Weighted cluster bounds for the Kondo–Heisenberg model on the chain at n = 1

Spin-½ electrons move on an infinite one-dimensional lattice. Each site i also has a localized spin ½, labelled i′. The bonds are j–(j+1). Each site has two bonds.

  H = Σ_bonds [−t T_ij + J′ S_i′·S_j′] + Σ_sites J_K S_i·S_i′,

with T_ij = Σ_σ (c†_iσ c_jσ + h.c.) and S_i the spin at i. Here t = 1, J′ = 1 and J_K = 6. There is n = 1 electron per site, and e is the ground-state energy per site. How well do clusters of 2 to 5 sites bound e from below?

Bounds are rounded outwards (lower ones down, upper ones up), and levels are rounded down unless marked “about”. Unless stated otherwise, gaps and percentages come from the printed numbers.

Single bonds. Sharing each site's terms equally among its bonds writes H as a sum of two-site operators h.
  1 per cell: h = −T_12 + S_1′·S_2′ + 3(S_1·S_1′ + S_2·S_2′). With N = 0 to 4 electrons the lowest levels are −0.75, −1 − 0.5√13 ≥ −2.8028, −4.8828, −1 − 0.5√13 ≥ −2.8028 and −0.75.
The minima add, so e ≥ −4.8828.

Upper bounds come from trial states. Uncorrelated sites, filled at random so as to minimize just the on-site terms, have energy −4.5. A Fermi sea among frozen local spins (hardly any net spin) gives e ≤ −2.281373. Matrix-product states of bond dimension 16 and 40 give e ≤ −4.654563 and −4.654567. A gap is the distance from a lower bound to −4.654567, relative to the energy −4.5 + 4.654567 = 0.154567 gained over the uncorrelated sites.

Anderson's clusters. Averaging a ground state over the lattice's symmetries keeps its energy and gives equivalent terms equal means. So if a cluster operator h has the same total coefficient, for each type of term, as one cell of H, then e = ⟨h⟩, which is at least the lowest level λ of h over all sectors of particle number and Sᶻ. Particle–hole symmetry makes a chemical potential unnecessary. A cluster's means refer to the lowest state of h, or to a mixture if there are several. The table gives the lower bound on e when each total is shared equally, and when the shares are optimized.
row | sites | bonds | largest sector | equal weights | optimized | gap | seconds
(a) | 0 1 2 | 2 | 56 | −4.756879 | −4.662294 | 5.0% | <0.1
(b) | 0 1 2 3 | 3 | 346 | −4.720625 | −4.655927 | 0.88% | 0.2
(c) | 0 1 2 3 4 | 4 | 2252 | −4.703332 | −4.654928 | 0.23% | 1
Optimized, (a) with 3 sites beats every equal-weight row.

Number the sites as listed, from 1. Row (a) has bonds 12 23. Its optimized weights round to
  h = −(T_12 + T_23)/2 + 0.18(S_1·S_1′ + S_3·S_3′)/2 + 5.82 S_2·S_2′ + (S_1′·S_2′ + S_2′·S_3′)/2.
With 0, 1, 2, … electrons the lowest levels are about −0.50, −4.50, −4.60, −4.662, −4.60, −4.50, −0.50. The proved minimum gives e ≥ −4.662296. A separate certificate, not shown, has less rounded coefficients, and its own minimum over all particle numbers gives −4.662294.

Row (b) has bonds 12 23 34. Its optimized weights round to
  h = −0.5(T_12 + T_34)/2 − 0.5 T_23 + 0.01(S_1·S_1′ + S_4·S_4′)/2 + 5.99(S_2·S_2′ + S_3·S_3′)/2 + 0.5(S_1′·S_2′ + S_3′·S_4′)/2 + 0.5 S_2′·S_3′.
The levels are about −0.50, −2.70, −4.635, −4.645, −4.656, −4.645, −4.635, −2.70, −0.50. The proved minimum gives e ≥ −4.655928. A separate certificate with less rounded coefficients gives −4.655927.

Row (c) has bonds 12 23 34 45. In its certificate, h is the sum over rows of the coefficient times the average of the operators.
operators | equal share | mean at equal shares (uncertified) | optimized coefficient, rounded
T_ij, total −1:
  T_12, T_45 | 1/2 | 0.37 | −0.287
  T_23, T_34 | 1/2 | 0.37 | −0.713
S_i·S_i′, total 6:
  S_1·S_1′, S_5·S_5′ | 2/5 | −0.72 | −0.008
  S_2·S_2′, S_4·S_4′ | 2/5 | −0.70 | 3.448
  S_3·S_3′ | 1/5 | −0.70 | 2.56
S_i′·S_j′, total 1:
  S_1′·S_2′, S_4′·S_5′ | 1/2 | −0.09 | 0.285
  S_2′·S_3′, S_3′·S_4′ | 1/2 | −0.09 | 0.715
The levels are about −0.47, −2.29, −3.48, −4.653, −4.654, −4.655, −4.654, −4.653, −3.48, −2.29, −0.47. The proved minimum gives e ≥ −4.654930. A separate certificate with less rounded coefficients gives −4.654928.

Reweighting (c) gains 0.048404, or 99.3% of its gap at equal weights. By the unrounded bounds of separate runs, reweighting only S_i·S_i′ with S_i′·S_j′ gives 97% of that gain and only T_ij gives under 1%.

Result: −4.654928 ≤ e ≤ −4.654567, a gap of 0.23%. The lower bound comes from the separate certificate for row (c).